Seven quantum particles joined as a network of 10 bonds: bounds from springs

Seven distinguishable particles of mass 1 move in the three-dimensional continuum at zero total momentum. They are bonded along 12, 15, 23, 25, 34, 36, 46, 47, 56, 67, and H = Σpᵢ²/2mᵢ + Σ_bonds v(r), with ħ = 1. Bound the ground-state energy E for v = −1/r and v = r³.

Bounds are rounded outwards (lower ones down, upper ones up), and the constants in their formulas in the safe direction. Percentages come from the printed numbers.

If the kinetic energy is at least Σap², with each p conjugate to its bond, then E is at least the sum of the lowest levels e(a) of ap² + v. The naive split divides each particle's 1/2m equally among its bonds. Any springs kr²/2 on the bonds give a split that wastes nothing: if their ground state has ⟨r²⟩ = (3/2)D on a bond, then a = kD²/2 and p = Σₗ⟨rₗ·r⟩pₗ/⟨r²⟩ (optimized Hall–Post). In the tables D, a and e are rounded down in turn, and sums count each bond of a row. For k = 1 the normal modes' z = ω² solve z⁶ − 20z⁵ + 160z⁴ − 650z³ + 1395z² − 1462z + 553 = 0, and are 0.814, 2.33, 3.31, 3.60, 4.46, 5.49, so Σω = ΣD ≈ 10.60.
bonds | naive a | D | a
12 | 1/4 + 1/6 = 5/12 | 1.105455 | 0.611015
15 | 1/4 + 1/6 = 5/12 | 1.104435 | 0.609888
23 | 1/6 + 1/6 = 1/3 | 1.109092 | 0.615042
25 | 1/6 + 1/6 = 1/3 | 1.023262 | 0.523532
34 | 1/6 + 1/6 = 1/3 | 1.047907 | 0.549054
36 | 1/6 + 1/8 = 7/24 | 0.986534 | 0.486624
46 | 1/6 + 1/8 = 7/24 | 0.965714 | 0.466301
47 | 1/6 + 1/4 = 5/12 | 1.100216 | 0.605237
56 | 1/6 + 1/8 = 7/24 | 1.082843 | 0.586274
67 | 1/8 + 1/4 = 3/8 | 1.073967 | 0.576702

For v = −1/r, scaling gives e(a) = −0.25/a. The best springs obey k ∝ 1/D^(3/2), solved by iteration (0.05 s) and rounded.
bond | naive e | e at k = 1 | tuned k | D | a | e
12 | −0.6000 | −0.4092 | 0.66 | 1.3410 | 0.5934 | −0.4214
15 | −0.6000 | −0.4100 | 0.66 | 1.3376 | 0.5904 | −0.4235
23 | −0.7500 | −0.4065 | 0.69 | 1.2976 | 0.5808 | −0.4305
25 | −0.7500 | −0.4776 | 0.8 | 1.1810 | 0.5579 | −0.4482
34 | −0.7500 | −0.4554 | 0.86 | 1.1224 | 0.5417 | −0.4616
36 | −0.8572 | −0.5138 | 0.96 | 1.0462 | 0.5253 | −0.4760
46 | −0.8572 | −0.5362 | 1 | 1.0158 | 0.5159 | −0.4846
47 | −0.6000 | −0.4131 | 0.74 | 1.2449 | 0.5734 | −0.4360
56 | −0.8572 | −0.4265 | 0.74 | 1.2420 | 0.5707 | −0.4381
67 | −0.6667 | −0.4335 | 0.77 | 1.2074 | 0.5612 | −0.4455
Summing over bonds gives E ≥ −7.2883 (naive), −4.4818 (k = 1) and −4.4654 (tuned k). Parabolas α + 0.0798 kr²/2 that touch v lie above it, so envelope theory gives Σα + (3/2)Σω ≤ −5.9518 + 14.0458 × √0.0798, and E ≤ −1.9840. A Gaussian with variances sD has ⟨H⟩ ≤ 3.5115/s − 7.2954/√s, so E ≤ −3.7891 at s = 0.927. Write it as exp(−ρ²/4s). Any function of this hyperradius ρ sees at most −0.78034∇² − 29.640/ρ in 18 dimensions, the operator that reproduces those terms, so E ≤ −3.8956.
Thus −4.4654 ≤ E ≤ −3.8956. Relative to the best upper bound, the three splits fall short by 87%, 15% and 15%, and the envelope misses by 49%. Tuning the springs closes 3% of the gap left at k = 1.

For v = r³, scaling gives e(a) ≥ 3.45056 a^(3/5). The best springs obey k ∝ √D, solved by iteration (0.06 s) and rounded.
bond | naive e | e at k = 1 | tuned k | D | a | e
12 | 2.040 | 2.56756 | 1 | 1.108429 | 0.614307 | 2.57585
15 | 2.040 | 2.56471 | 1 | 1.107658 | 0.613453 | 2.57370
23 | 1.784 | 2.57770 | 1 | 1.114311 | 0.620844 | 2.59226
25 | 1.784 | 2.34021 | 0.96 | 1.035414 | 0.514599 | 2.31617
34 | 1.784 | 2.40801 | 0.98 | 1.062417 | 0.553077 | 2.41858
36 | 1.647 | 2.23978 | 0.95 | 1.004596 | 0.479376 | 2.21970
46 | 1.647 | 2.18317 | 0.94 | 0.984428 | 0.455476 | 2.15262
47 | 2.040 | 2.55296 | 1 | 1.106028 | 0.611648 | 2.56915
56 | 1.647 | 2.50466 | 0.99 | 1.091651 | 0.589892 | 2.51392
67 | 1.915 | 2.48005 | 0.99 | 1.082094 | 0.579609 | 2.48754
Summing over bonds gives E ≥ 18.328 (naive), 24.41881 (k = 1) and 24.41949 (tuned k). Parabolas α + 2.95 kr²/2 that touch v lie below it, so envelope theory gives Σα + (3/2)Σω ≥ −4.495 + 15.754 × √2.95, and E ≥ 22.563. A Gaussian with variances sD has ⟨H⟩ ≤ 3.9388/s + 70.666 s^(3/2), so E ≤ 24.502 at s = 0.268. Functions of its hyperradius see at most −0.87529∇² + 0.88890 ρ³ in 18 dimensions, so E ≤ 24.481.
Thus 24.41949 ≤ E ≤ 24.481. Relative to the best upper bound, the three splits fall short by 25%, 0.25% and 0.25%, and the envelope misses by 7.8%. Tuning the springs closes 1% of the gap left at k = 1.